Closed walks for free fermions on a graph of eight sites and ten bonds

Each site has one fermion mode, and the number of particles is free. Enclose the lowest eigenvalue E₀ of
  (a) H = (−2c₁†c₂ − c₁†c₃ − c₂†c₄ − 2c₃†c₅ − 2c₃†c₆ − 2c₄†c₅ − 2c₄†c₆ − c₅†c₇ − c₆†c₈ − 2c₇†c₈ + h.c.)
  (b) H = (c₁†c₂ − 2c₁†c₃ − 2c₂†c₄ − 2c₃†c₅ − 2c₃†c₆ − 2c₄†c₅ − 2c₄†c₆ − 2c₅†c₇ − 2c₆†c₈ + c₇†c₈ + h.c.)

Bounds, including intermediate ones, are rounded outwards (lower ones down, upper ones up). Percentages come from the rounded numbers as printed.

(a) Let T be the one-particle matrix. Filling its negative levels gives E₀ = (tr T − S)/2, with S = tr |T|. S is bounded through the traces of powers of T, which are sums over closed walks. Here tr T = 0. Applied to each site's unit vector, T, T² and T³ give
  site 1 (and 2, 7, 8, in another order): (0, −2, −1, 0, 0, 0, 0, 0), (5, 0, 0, 2, 2, 2, 0, 0), (0, −12, −13, −8, −4, −4, −2, −2)
  site 3 (and 4, 5, 6): (−1, 0, 0, 0, −2, −2, 0, 0), (0, 2, 9, 8, 0, 0, 2, 2), (−13, −8, 0, −2, −36, −36, −4, −4)
Their squared norms add up to tr T² = 4·5 + 4·9 = 56, tr T⁴ = 4·37 + 4·157 = 776 and tr T⁶ = 4·417 + 4·2861 = 13112. By Hölder's inequality, √((tr T²)³/tr T⁴) ≤ S ≤ √(n tr T²) for n sites. That is √(56³/776) ≤ S ≤ √(8·56), or 15.0435 ≤ S ≤ 21.1661.

By the rows' sums of absolute values, every level has a size x between 0 and 5. Sum over the levels a polynomial that is nonnegative there, and whose only odd power is x:
  (x − 2)²(5 − x)(x + 9) = −x⁴ + 57x² − 196x + 180, so S ≤ (−776 + 57·56 + 180·8)/196 = 964/49 ≤ 19.6735
  (x² − 6x + 7)²(x² + 12x + 43) = x⁶ − 51x⁴ + 1191x² − 3024x + 2107, so S ≤ (13112 − 51·776 + 1191·56 + 2107·8)/3024 = 3568/189 ≤ 18.8784
  x(x − 3)²(5 − x)(11x² + 121x + 384) = −11x⁶ + 518x⁴ − 9531x² + 17280x, so S ≥ (11·13112 − 518·776 + 9531·56)/17280 = 575/36 ≥ 15.9722
Finally, E₀ = −S/2.

Hence −9.4392 ≤ E₀ ≤ −7.9861, a gap of 18% of the upper bound's depth below the spectrum's mean (at 0). Numerically (uncertified) E₀ ≈ −8.9907, so the upper bound has 69% of the slack.

(b) Here tr T = 0. Applied to each site's unit vector, T, T² and T³ give
  site 1 (and 2, 7, 8): (0, 1, −2, 0, 0, 0, 0, 0), (5, 0, 0, −2, 4, 4, 0, 0), (0, 9, −26, −16, 4, 4, −8, −8)
  site 3 (and 4, 5, 6): (−2, 0, 0, 0, −2, −2, 0, 0), (0, −2, 12, 8, 0, 0, 4, 4), (−26, −16, 0, 4, −48, −48, 4, 4)
So tr T² = 4·5 + 4·12 = 68, tr T⁴ = 4·61 + 4·244 = 1220 and tr T⁶ = 4·1173 + 4·5588 = 27044. By Hölder's inequality, √(68³/1220) ≤ S ≤ √(8·68), or 16.0540 ≤ S ≤ 23.3239.

Now x ≤ 6:
  (2x − 5)²(6 − x)(x + 11) = −4x⁴ + 339x² − 1445x + 1650, so S ≤ (−4·1220 + 339·68 + 1650·8)/1445 ≤ 21.7108
  (x² − 7x + 10)²(x² + 14x + 59) = x⁶ − 68x⁴ + 2211x² − 6860x + 5900, so S ≤ (27044 − 68·1220 + 2211·68 + 5900·8)/6860 ≤ 20.6461
  x(x − 4)²(6 − x)(7x² + 98x + 400) = −7x⁶ + 524x⁴ − 16192x² + 38400x, so S ≥ (7·27044 − 524·1220 + 16192·68)/38400 ≥ 16.9553
Finally, E₀ = −S/2.

Hence −10.3231 ≤ E₀ ≤ −8.4776, a gap of 22% of the upper bound's depth below the spectrum's mean (at 0). Numerically E₀ ≈ −9.8247, so the upper bound has 73% of the slack.